Ground-state phase diagram of the lattice gas on the trillium lattice

The infinite trillium lattice has sites (2,1,−1), (0,0,0), (−1,2,1), (1,−1,2), repeated with periods (4,0,0), (0,4,0) and (0,0,4), with metric R² = x² + y² + z². Each site has an occupation n = 0 or 1, and H = Σ V nᵢnⱼ + Σ W nᵢnⱼnₖ − Σ μ nᵢ, counting each pair once, with couplings labelled by symmetry class. W acts on every image of the triangle (2,1,−1), (0,0,0), (−1,2,1) (6 per site).

class | R² | example | pairs per site
1 | 6 | (2,1,−1) to (0,0,0) | 3

Bound the ground-state energy per site, E₀, for all real V₁, W and μ.

With spatial averages θ = ⟨n⟩, P = ⟨nᵢnⱼ⟩ and T = ⟨nᵢnⱼnₖ⟩, the energy per site is E = −μθ + 3V₁P₁ + 6WT. An inequality that holds in every state of a small cluster can be averaged over all the cluster's symmetry images. That makes it a linear constraint on these moments in any configuration, periodic or not. Below, a, b, c, … are the values on a cluster's sites, in order, and brackets give the classes of their pairs.

On the pair a (2,1,−1), b (0,0,0) [in class 1], L₁ = ⟨(1−a)(1−b)⟩ = 1 − 2θ + P₁ ≥ 0.
On the triangle a (2,1,−1), b (0,0,0), c (−1,2,1) [bc in class 1; abc in T], L₂ = ⟨bc(1−a)⟩ = P₁ − T ≥ 0.
On (2,1,−1), (0,0,0), (−1,2,1) [ab, bc in class 1; abc in T], L₃ = ⟨b(1−a)(1−c)⟩ = θ − 2P₁ + T ≥ 0.
On (−2,1,−1), (0,0,0), (−1,2,1) [all pairs in class 1], the integer N = a+b+c has ⟨N⟩ = 3θ and ⟨N²⟩ = 3θ + 6P₁, so (N−1)(N−2) ≥ 0 gives L₄ = 1 − 3θ + 3P₁ ≥ 0.
On the tetrahedron a (2,1,−1), b (0,0,0), c (−1,2,1), d (1,−1,2) [ab, bc, bd in class 1; abc, abd, bcd in T], L₅ = ⟨abcd + b(1−a)(1−c)(1−d)⟩ = θ − 3P₁ + 3T ≥ 0.
On a (2,1,−1), b (0,0,0), c (4,0,0), d (3,−2,1), e (3,2,1), f (2,1,3), add these lines, whose means follow the arrows:
  −3(a + c + e) → −9θ
  3(ac + ae + ce) + 2(ab + cd + ef) → 15P₁
  ad + be + cf − (bd + bf + df) → 0, in a further class 2, with R² = 14
  −3(abe + acd + cef) → −9T
Over 2⁶ states the least sum is −3, so L₆ = 1 − 3θ + 5P₁ − 3T ≥ 0.
On a (2,1,−1), b (0,0,0), c (4,0,0), d (3,2,1), e (1,3,2), f (2,1,3), add:
  −(c + e) − 2(a + f) − 4d → −10θ
  2(ab + ad + df) + cd + de + ef → 9P₁
  bd + cf − (be + bf) → 0, in class 2
  −cdf − 2abd → −3T
Over 2⁶ states the least sum is −4, so L₇ = 4 − 10θ + 9P₁ − 3T ≥ 0.

These, with the obvious T ≥ 0, enclose a polytope with 7 vertices. As E is linear, its least value at a vertex bounds E₀ from below.

vertex | k with Lₖ = 0 | θ | P₁ | T | E
I | 1, 2, 3, 6, 7 | 1 | 1 | 1 | 3V₁ + 6W − μ
II | 1, 3, 5 | 3/4 | 1/2 | 1/4 | (6V₁ + 6W − 3μ)/4
III | 4, 5 | 1/2 | 1/6 | 0 | (V₁ − μ)/2
IV | 2, 3, 5 | 0 | 0 | 0 | 0
V | 1, 4, 5, 7 | 2/3 | 1/3 | 1/9 | (3V₁ + 2W − 2μ)/3
VI | 2, 4, 6 | 1/3 | 0 | 0 | −μ/3
VII | 4, 6, 7 | 5/9 | 2/9 | 4/27 | (6V₁ + 8W − 5μ)/9

Periodic structures realize these:
I: the full lattice.
II: vacancies only where x ≡ 3 mod 4 (4-site cell, space group R32).
III: particles only where z ≡ 1 mod 2 (4-site cell, space group C222₁).
IV: the empty lattice.
V: vacancies only where z ≡ 0 mod 3 (12-site cell, space group P4₁2₁2).
VI: particles only where z ≡ 0 mod 3 (12-site cell, space group P4₁2₁2).

No structure was found for VII, so the bounds do not meet everywhere. At μ = 48, V₁ = 17, W = −3, for example, VII and V give −18 ≤ E₀ ≤ −17, a gap of 5.9% of the range of the realized vertices' energies, −17 to 0. A structure found away from the vertices narrows this gap. A realized vertex is a ground state wherever no adjacent vertex (in brackets) is lower:
I: μ ≥ 6V₁ + 18W (II), μ ≥ 3V₁ + 6W (IV), μ ≥ 6V₁ + 16W (V), 2μ ≥ 9V₁ + 18W (VI), 4μ ≥ 21V₁ + 46W (VII).
II: 6V₁ + 18W ≥ μ (I), μ ≥ 2V₁ + 2W (IV), μ ≥ 6V₁ + 10W (V).
III: μ ≥ V₁ (IV), 3V₁ + 4W ≥ μ (V), μ ≥ 3V₁ (VI).
IV: 3V₁ + 6W ≥ μ (I), 2V₁ + 2W ≥ μ (II), V₁ ≥ μ (III), μ ≤ 0 (VI).
V: 6V₁ + 16W ≥ μ (I), 6V₁ + 10W ≥ μ (II), μ ≥ 3V₁ + 4W (III), 2W + μ ≥ 3V₁ (VII).
VI: 9V₁ + 18W ≥ 2μ (I), 3V₁ ≥ μ (III), μ ≥ 0 (IV), 3V₁ + 4W ≥ μ (VII).

The last table starts from the box in which each moment has its own range, and admits the Lₖ by cluster size. It counts the region's vertices and those that a structure realizes. The searches whose results were kept took 0.2 s, with candidate clusters and inequalities already listed.

inequalities | vertices | realized | relative volume
none | 8 | 2 | 51.6
up to 2 sites | 8 | 2 | 38.7
up to 3 sites | 5 | 3 | 1.27
up to 4 sites | 7 | 6 | 1.14
up to 6 sites | 7 | 6 | 1.00